A particle in a convex heptagon

The vertices are A(0, 0), B(4, 0), C(5, 1), D(4, 5), E(3, 5), F(1, 4) and G(0, 1). Bound the lowest eigenvalue λ of the continuum −∇² with hard walls.

Bounds are rounded outwards (lower ones down, upper ones up), and mean energies are rounded up. Gaps and errors come from the printed bounds.

Each side has a linear function d that vanishes on it, and a point's distance from it is d/|∇d|.

side | function | length | value at (5/2, 2) | length/distance
AB | d₁ = y | 4 | 2 | 2
BC | d₂ = y + 4 − x | √2 | 7/2 | 4/7
CD | d₃ = 21 − 4x − y | √17 | 9 | 17/9
DE | d₄ = 5 − y | 1 | 3 | 1/3
EF | d₅ = x + 7 − 2y | √5 | 11/2 | 10/11
FG | d₆ = 3x + 1 − y | √10 | 13/2 | 20/13
GA | d₇ = x | 1 | 5/2 | 2/5

The area is S = 19, the perimeter P = 16.9357, and the last column adds up to Q = 7.6412. As 7d₁ + 3d₃ + 4d₆ = 67, the inradius is R ≤ 67/(7 + 3√17 + 4√10) ≤ 2.093. With j = 2.4048255… the first zero of J₀, the classical inequalities for convex regions give:

name | inequality | bound
Hersch | λ ≥ (π/2R)² | 0.5632
Makai | λ ≥ (πP/4S)² | 0.4900
Faber–Krahn | λ ≥ πj²/S | 0.9562
Pólya–Szegő | λ ≤ j²Q/2S | 1.163
Pólya | λ ≤ (πP/2S)² | 1.961

Next, |∇ψ|² = (8/9)(∂yψ)² + (1/18)(3∂xψ − ∂yψ)² + (1/18)(3∂xψ + ∂yψ)². The longest chords in these directions are 5×(0, 1) (between E and (3, 0)), (3/2)×(3, −1) (between C and (1/2, 5/2)) and (21/13)×(3, 1) (between A and (63/13, 21/13)). On a chord t×v, the squared derivative along v costs at least π²/t², so λ ≥ π²(8/225 + 2/81 + 169/7938) ≥ 0.8047.

Barta's bound is the infimum of −∇²φ/φ for a positive φ. With φ = d₁^0.9 d₂^0.1 d₃^0.9 d₄^0.5 d₅^0.3 d₆^0.8 d₇^0.2 that ratio is

0.09/d₁² + 0.18/d₂² + 1.53/d₃² + 0.25/d₄² + 1.05/d₅² + 1.6/d₆² + 0.16/d₇² − 0.18/(d₁d₂) + 1.62/(d₁d₃) + 0.9/(d₁d₄) + 1.08/(d₁d₅) + 1.44/(d₁d₆) − 0.54/(d₂d₃) + 0.1/(d₂d₄) + 0.18/(d₂d₅) + 0.64/(d₂d₆) + 0.04/(d₂d₇) − 0.9/(d₃d₄) + 1.08/(d₃d₅) + 15.84/(d₃d₆) + 1.44/(d₃d₇) − 0.6/(d₄d₅) − 0.8/(d₄d₆) − 2.4/(d₅d₆) − 0.12/(d₅d₇) − 0.96/(d₆d₇).

Exact Bernstein coefficients on 13 triangles show it to be at least 0.727. At (2.3, 2.5), where d = (2.5, 4.2, 9.3, 2.5, 4.3, 5.4, 2.3), it is 0.7291. This bound is below Faber–Krahn's.

Crouzeix–Raviart elements prove λ₂ ≥ 2.39, so Temple's bound is mean − variance/(2.39 − mean). The trial states are d₁d₂d₃d₄d₅d₆d₇ times a polynomial. The mean energy and variance below belong to the polynomial that is best for Temple, and Rayleigh's upper bound has its own.

degree | terms | mean | variance | Temple | Rayleigh | gap/Rayleigh | time
0 | 1 | 1.207 | 0.586 | 0.711 | 1.207 | 41% | 8 ms
1 | 3 | 1.1725 | 0.5463 | 0.723 | 1.145 | 37% | 10 ms
2 | 6 | 1.1412 | 0.449 | 0.781 | 1.079 | 28% | 10 ms
4 | 15 | 1.1313 | 0.3505 | 0.852 | 1.055 | 19% | 20 ms
6 | 28 | 1.105 | 0.252 | 0.908 | 1.050 | 14% | 20 ms
8 | 45 | 1.0856 | 0.190 | 0.939 | 1.0476 | 10% | 30 ms

Lehmann–Goerisch with 836 quintic finite-element functions gives 1.046406 ≤ λ ≤ 1.046409. Measured from the latter, Temple's error at degree 8 is about 90 times Rayleigh's. At G, with 161.6°, ψ grows as r^1.11, but these polynomials as r².